A particle in a wavy disc with the harmonic 1

A hard wall follows (0.6ρ cos t, ρ sin t), with ρ = 1 + 0.15 cos t. Bound the lowest eigenvalue λ of the continuum −∇² inside.

Bounds, including those on the sums u and v, are rounded outwards (lower ones down, upper ones up). Percentages come from the printed bounds.

The area is 0.60675π, so Faber–Krahn gives λ ≥ 9.531. In polar coordinates, these two sums solve −∇²ψ = k²ψ exactly, for k = 3.25 and 3.3:

u = J₀(3.25r) + 0.41 J₁(3.25r) cos θ − 0.71 J₂(3.25r) cos 2θ − 0.11 J₃(3.25r) cos 3θ
v = J₀(3.3r) + 0.41 J₁(3.3r) cos θ − 0.68 J₂(3.3r) cos 2θ − 0.1 J₃(3.3r) cos 3θ

Along the part of the wall that symmetry doesn't repeat, with each term rounded to four decimals and left out if that gives zero:

t | r, θ | u on the wall | v on the wall
0° | 0.690, 0.0° | 0.0869 + 0.2253 − 0.2863 − 0.0187 = 0.0072 | 0.0680 + 0.2230 − 0.2786 − 0.0176 = −0.0052
15° | 0.727, 24.1° | 0.0226 + 0.1977 − 0.2012 − 0.0064 = 0.0127 | 0.0035 + 0.1949 − 0.1955 − 0.0060 = −0.0031
30° | 0.815, 43.9° | −0.1191 + 0.1351 − 0.0127 + 0.0179 = 0.0212 | −0.1375 + 0.1315 − 0.0123 + 0.0168 = −0.0015
45° | 0.912, 59.0° | −0.2477 + 0.0743 + 0.1622 + 0.0333 = 0.0221 | −0.2634 + 0.0707 + 0.1556 + 0.0310 = −0.0061
60° | 0.985, 70.9° | −0.3207 + 0.0350 + 0.2697 + 0.0318 = 0.0158 | −0.3331 + 0.0323 + 0.2570 + 0.0296 = −0.0142
75° | 1.016, 80.9° | −0.3450 + 0.0143 + 0.3222 + 0.0182 = 0.0097 | −0.3556 + 0.0129 + 0.3060 + 0.0169 = −0.0198
90° | 1.000, 90.0° | −0.3328 + 0.3416 = 0.0088 | −0.3443 + 0.3251 = −0.0192
105° | 0.940, 99.1° | −0.2785 − 0.0207 + 0.3280 − 0.0161 = 0.0127 | −0.2930 − 0.0195 + 0.3139 − 0.0150 = −0.0136
120° | 0.848, 109.1° | −0.1664 − 0.0569 + 0.2646 − 0.0245 = 0.0168 | −0.1841 − 0.0551 + 0.2551 − 0.0229 = −0.0070
135° | 0.737, 121.0° | 0.0047 − 0.1099 + 0.1438 − 0.0217 = 0.0169 | −0.0143 − 0.1082 + 0.1396 − 0.0204 = −0.0033
150° | 0.627, 136.1° | 0.2014 − 0.1695 − 0.0099 − 0.0099 = 0.0121 | 0.1834 − 0.1687 − 0.0096 − 0.0093 = −0.0042
165° | 0.543, 155.9° | 0.3609 − 0.2174 − 0.1409 + 0.0032 = 0.0058 | 0.3452 − 0.2176 − 0.1380 + 0.0030 = −0.0074
180° | 0.510, 180.0° | 0.4225 − 0.2357 − 0.1926 + 0.0088 = 0.0030 | 0.4078 − 0.2365 − 0.1887 + 0.0083 = −0.0091

A fine grid with a bound on the second derivative proves u ≥ 0.0029 and v ≤ −0.0013 on the whole wall. As v(0) = 1, a nodal domain of v lies inside, so λ ≤ 3.3² = 10.89. If u were negative somewhere inside, that nodal domain would have the level 3.25², and so by Faber–Krahn an area of at least 0.5475π. For r ≤ 0.25, |Jₘ(x)| ≤ (x/2)ᵐ/m! gives u ≥ J₀(0.8125) − 0.227 > 0. The remaining area 0.54425π is too small. So u is positive, and by Barta λ ≥ 3.25² = 10.5625. Linear programs for the coefficients, which must leave a margin for the gaps in the grid, give:

highest order | lower | upper | gap/upper | time
0 | 5.5 | 22.3 | 75% | 0.2 s
1 | 5.7 | 15.8 | 64% | 0.4 s
2 | 10.47 | 11.17 | 6.3% | 0.4 s
4 | 10.772 | 10.783 | 0.10% | 0.5 s
7 | 10.7769 | 10.7781 | 0.011% | 0.7 s

The best lower bound, 10.7769, beats Faber–Krahn by 13%.